Bounds from concavity in the spinless t–V model on the two-leg ladder at n = 1/3

Spinless fermions move on an infinite one-dimensional lattice with sites A and B in each cell. Each cell's bonds, with the far end's cell offset in brackets, are of two types:
  α (legs): A–A(1), B–B(1), with t = 1, V = 1
  β (rungs): A–B, with t = 0.7, V = 0.7
Each site has three bonds.

  H = Σ_bonds [−t T_ij + V n_i n_j],

with T_ij = c†_i c_j + h.c. and n_i = c†_i c_i. There are n = 1/3 fermions per site, or 2/3 per cell, and e is the ground-state energy per site. Let x = 0.7 be the hopping on the β bonds. What do energy bounds at other values of x prove about w = ⟨∂H/∂x⟩ per site, in any ground state at x = 0.7?

Bounds on e and w are rounded outwards (lower ones down, upper ones up). Gaps come from the printed numbers.

Here w = −0.5⟨T_ij on β bonds⟩, averaged over equivalent terms. The ground state at x = 0.7 is a trial state at any other x, so e(x) ≤ e(0.7) + (x − 0.7)w. A lower bound at a larger x therefore limits w from below, and one at a smaller x from above.

Lower bounds come from Anderson's argument. In a symmetry-averaged state equivalent terms have equal means, so one cell of H − μ Σ n_i has the same mean as any cluster operator h with the same total coefficient for each type of term. That mean is at least the lowest level of h over all particle numbers. All sites are equivalent. The coefficients are optimized on the sites A0 B0 A1 B1 A2 B2, and then on A0 B0 A1 B1 A2 B2 A3 B3 A4 B4 A5 B5 A6, in 3 s a point. Sites are named by position, so B1 is site B of cell 1. Upper bounds are from matrix-product states of bond dimension up to 56. The gap between the two is given relative to the energy that the upper bound gains over uncorrelated sites, filled at random.

At x = 0.7, with sites numbered from 1 as listed, the coefficients on six sites, at μ = −0.56, round to
  h = −2(T_13 + T_24 + T_35 + T_46)/4 − 0.47(T_12 + T_56)/2 − 0.23 T_34 + 2(n_1 n_3 + n_2 n_4 + n_3 n_5 + n_4 n_6)/4 + 0.24(n_1 n_2 + n_5 n_6)/2 + 0.46 n_3 n_4 + 0.22(n_1 + n_2 + n_5 + n_6)/4 + 0.9(n_3 + n_4)/2.
With 0, 1, 2, … fermions the lowest levels are about 0.00, −0.71, −0.888, −0.891, −0.35, 1.36, 3.82. The proved minimum gives e ≥ [−0.8910 − 0.56 × 2/3]/2 ≥ −0.6322. A separate certificate, not shown, has less rounded coefficients, and its own minimum over all particle numbers gives −0.6307.

At x = 1.4, the coefficients on six sites, at μ = −0.21, round to
  h = −2(T_13 + T_24 + T_35 + T_46)/4 − 0.4(T_12 + T_56)/2 − T_34 + 2(n_1 n_3 + n_2 n_4 + n_3 n_5 + n_4 n_6)/4 − 0.09(n_1 n_2 + n_5 n_6)/2 + 0.79 n_3 n_4 + 0.17(n_1 + n_2 + n_5 + n_6)/4 + 0.25(n_3 + n_4)/2.
The levels are about 0.00, −1.309, −1.310, −1.310, −0.92, −0.001, 3.12. The proved minimum gives e ≥ [−1.3103 − 0.21 × 2/3]/2 ≥ −0.7252. A separate certificate with less rounded coefficients gives −0.7246.

The table's other lower bounds, including all those on 13 sites, come from separate certificates that are not shown. Unless stated otherwise, what follows uses the better lower bound in each row.
x | lower bound, 6 sites | lower bound, 13 sites | upper bound | uncorrelated sites | gap
0 | −0.6307 | −0.5062 | – | – | –
0.175 | −0.6307 | −0.5102 | – | – | –
0.35 | −0.6307 | −0.5183 | −0.4967 | 0.1500 | 3.3%
0.525 | −0.6307 | −0.5307 | – | – | –
0.7 | −0.6307 | −0.5503 | −0.5273 | 0.1500 | 3.4%
1.05 | −0.6400 | −0.6023 | – | – | –
1.4 | −0.7246 | −0.6755 | −0.6614 | 0.1500 | 1.7%
2.1 | −0.9550 | −0.9023 | – | – | –
2.8 | −1.1872 | −1.1343 | – | – | –

The chords from x = 0.7 are:
  to 0: w ≤ (−0.5273 + 0.5062)/0.7 ≤ −0.030
  to 0.175: w ≤ (−0.5273 + 0.5102)/0.525 ≤ −0.032
  to 0.35: w ≤ (−0.5273 + 0.5183)/0.35 ≤ −0.025
  to 0.525: w ≤ (−0.5273 + 0.5307)/0.175 ≤ 0.020
  to 1.05: w ≥ (−0.6023 + 0.5273)/0.35 ≥ −0.215
  to 1.4: w ≥ (−0.6755 + 0.5273)/0.7 ≥ −0.212
  to 2.1: w ≥ (−0.9023 + 0.5273)/1.4 ≥ −0.268
  to 2.8: w ≥ (−1.1343 + 0.5273)/2.1 ≥ −0.290
So −0.212 ≤ w ≤ −0.032, from x = 1.4 and 0.175. The trial state has −0.118 (uncertified). With six sites the range is −0.282 to 0.148. The short chord to 1.05 is not the best, and over so small a step the gap 0.023 amounts to 0.066 in w.

At x = 0.35 the best chords go to 1.05 and 0: w ≥ (−0.6023 + 0.4967)/0.7 ≥ −0.151 and w ≤ (−0.4967 + 0.5062)/0.35 ≤ 0.028, against −0.057 in the trial state.
At x = 1.4 the best chords go to 2.8 and 1.05: w ≥ (−1.1343 + 0.6614)/1.4 ≥ −0.338 and w ≤ (−0.6614 + 0.6023)/0.35 ≤ −0.168, against −0.281 in the trial state.
Thus w falls by at least 0.017 from x = 0.35 to 1.4. Concavity also fills in the table: e(0.875) is at least the average of −0.5503 and −0.6023, so at least −0.5763, and at most −0.5273 + 0.175 × (−0.032) ≤ −0.5329.